The best order of 5 unequal line charges in a linear harmonic trap

5 classical particles move on the x axis: 4 of kind A (charge q = 1, trap energy 0.5x²) and 1 of kind B (charge q = 9, trap energy 4.5x²). A pair at distance r adds −qq′ ln r. Find the order in the ground state, and enclose its energy E₀.

Bounds, including the cost of other orders, are rounded outwards (lower ones down, upper ones up), and the closest rival's energy down and its slack up. Percentages come from the printed bounds.

Clusters first. Write each trap energy as kx²/2. The k total 13, so Lagrange's identity bounds the trap energy below by Σ_pairs kk′r²/26, and each pair can be minimized alone.
pair | number | energy | best r | minimum
AA | 6 | (1/26)r² − ln r | 3.606 | −0.7825
AB | 4 | (9/26)r² − 9 ln r | 3.606 | −7.0423
So E₀ ≥ −32.87. The sum of a triple's three such pair energies has the minimum (certified as below) AAA −2.001 (×4), ABA −14.167 (×6). Each pair lies in 3 triples, and dividing the total by 3 gives E₀ ≥ −31.01. The 5 clusters of 4, divided by 3, give −29.12.

In a fixed order each pair energy is convex in x′ − x, so it lies above its tangent at trial positions, a constant force qq′/r. The particles then decouple. With G the net force on one from the others, minimizing kx²/2 − Gx gives E ≥ E_trial − Σ (kx − G)²/(2k) for that whole order. Take AABAA at −3.7, −2.7, 0, 2.7, 3.7. For each later particle, a row gives the distance, the pair energy and the force on that particle.
A₁ | 1, 0, 1 | 3.7, −11.774995, 2.432 | 6.4, −1.856298, 0.156 | 7.4, −2.00148, 0.135
A₂ | 2.7, −8.939266, 3.333 | 5.4, −1.686399, 0.185 | 6.4, −1.856298, 0.156
B₃ | 2.7, −8.939266, 3.333 | 3.7, −11.774995, 2.432
A₄ | 1, 0, 1
particle | G | kx | slack
A₁ | −3.723 | −3.7 | 0.000265
A₂ | −2.674 | −2.7 | 0.000338
B₃ | 0 | 0 | 0
A₄ | 2.674 | 2.7 | 0.000338
A₅ | 3.723 | 3.7 | 0.000265
The rows' pair energies sum to −15.632773 − 12.481963 − 20.714261, and the trap adds 20.980000. The minimum for AABAA is therefore in [−27.8503, −27.8489].

trial for AABAA | lower | upper | gap/(Σ_pairs qq′)
equal spacing 1.9 from −3.8, matched to the equilibrium | −33.6 | −25.6 | 19%
equilibrium rounded to 0.1 | −27.8503 | −27.8489 | 0.0033%
equilibrium rounded to 0.01 | −27.84966 | −27.84918 | 0.0011%
equilibrium rounded to 0.001 | −27.8493031 | −27.8493003 | 6.7×10⁻⁶%
Here Σ_pairs qq′ = 42. Measured from the final upper bound, the cluster bounds leave 12%, 7.5% and 3.0%.

The closest rival, AAABA, taken at −3.8, −2.9, −2, 0.6, 3.5, has the unbalanced forces −0.049, 0.172, 0.023, −0.425, 0.079, so it can't go below its energy less its slack, −27.548 − 0.030 = −27.578. Certifying all 3 orders (up to reflection) at their equilibria, in interval arithmetic, took under 0.01 s.
rank | order | spacings | E, at least
1 | AABAA | 1.01, 2.69, 2.69, 1.01 | −27.8493011
2 | AAABA | 0.94, 0.87, 2.56, 2.95 | −27.558
3 | AAAAB | 0.91, 0.81, 0.80, 2.49 | −26.61
The first equilibrium's energy is at most −27.8493010. So −27.8493011 ≤ E₀ ≤ −27.8493010, and the ground state is AABAA. Any inequivalent order costs at least 0.29 more, about 0.69% of Σ_pairs qq′.